Replacing an exponential by a rational function for an exponential well in two dimensions

(a) A particle in two dimensions has H = −∇² + V with V = −6e^(−r) (ħ²/2m = 1). E₀ is its lowest energy. Enclose E₀ using only rational arithmetic for the lower bound.
(b) As in (a), with V = −40e^(−r).

Bounds are rounded outwards (lower ones down, upper ones up). Gaps and percentages come from the rounded numbers as printed.

(a) The ground state has no node, so work among radial states. Here ∇²ψ = ψ″ + ψ′/r, with weight r.

For real W(r), integrating ‖ψ′ + Wψ‖² by parts gives H = A†A + U, with A = d/dr + W and U = V + div W − W², where div W = W′ + W/r (it is enough to treat ψ that vanish near r = 0). As A†A ≥ 0, E₀ ≥ inf U, and a number lies under U if the difference can be written with no negative term. Cutting the series of e^r makes the well deeper, so V may be replaced by a rational function under it.

With V ≥ −6/(1 + r) and W = (6r + 1)/(4(r + 1)),
  div W − W² = −(36r³ − 12r² − 47r − 4)/(16r(r + 1)²)
  r(r + 1)²(U + 13/5) = 7r³/20 − r²/20 − 37r/80 + 1/4 = (r − 3/4)²(7r/20 + 4/9) + 11r²/360 + 7r/960 ≥ 0
so E₀ ≥ −13/5 = −2.6.

With V ≥ −6/(1 + r + r²/2) and W = 4r/(r² + 2r + 2),
  div W − W² = −8(2r² − r − 2)/(r² + 2r + 2)²
  (r² + 2r + 2)²(U + 11/5) = 11r⁴/5 + 44r³/5 − 52r²/5 + 8r/5 + 4/5 = (r − 3/5)²(11r²/5 + 286r/25 + 20/9) + 353r²/1125 + 278r/1875 ≥ 0
so E₀ ≥ −11/5 = −2.2.

Upper bound. With the true V, ψ = e^(−ar) has ⟨H⟩ = a² − 6(2a/(2a + 1))², least near a = 0.942. For a = 1, E₀ ≤ 1 − 6(2/3)² = −5/3 < −1.666.

So −2.200 ≤ E₀ ≤ −1.666, a gap of 57% of the kinetic energy (0.930). Numerically (uncertified) E₀ ≈ −1.7786. On the same scale the lower bounds −2.600 and −2.200 miss it by 88% and 45%, and the upper by 12%.

(b) With V ≥ −40/(1 + r) and W = (10r + 1)/(2(r + 1)),
  div W − W² = −(100r³ − 39r − 2)/(4r(r + 1)²)
  r(r + 1)²(U + 103/4) = 3r³/4 + 23r²/2 − 9r/2 + 1/2 = (81/8)(r − 2/9)² + 3r³/4 + 11r²/8 ≥ 0
so E₀ ≥ −103/4 = −25.75.

With V ≥ −40/(1 + r + r²/2) and W = 2(115r + 1)/(15(r² + 2r + 2)),
  div W − W² = −2(26450r³ − 2975r² − 6898r − 30)/(225r(r² + 2r + 2)²)
  r(r² + 2r + 2)²(U + 577/25) = 577r⁵/25 + 2308r⁴/25 − 29356r³/225 + 11494r²/225 − 1432r/225 + 4/15 = (r − 1/2)²[(355216/3375)(r − 15/149)² + 577r³/25 + 33944r²/3375] + 7r⁴/75 + 77r³/300 ≥ 0
so E₀ ≥ −577/25 = −23.08.

Upper bound. With the true V, ψ = e^(−ar) has ⟨H⟩ = a² − 40(2a/(2a + 1))², least near a = 2.21. For a = 2, E₀ ≤ 4 − 40(4/5)² = −108/5 = −21.6.

So −23.08 ≤ E₀ ≤ −21.60, a gap of 31% of the kinetic energy (4.85). Numerically (uncertified) E₀ ≈ −22.601. On the same scale the lower bounds −25.75 and −23.08 miss it by 65% and 9.9%, and the upper by 21%.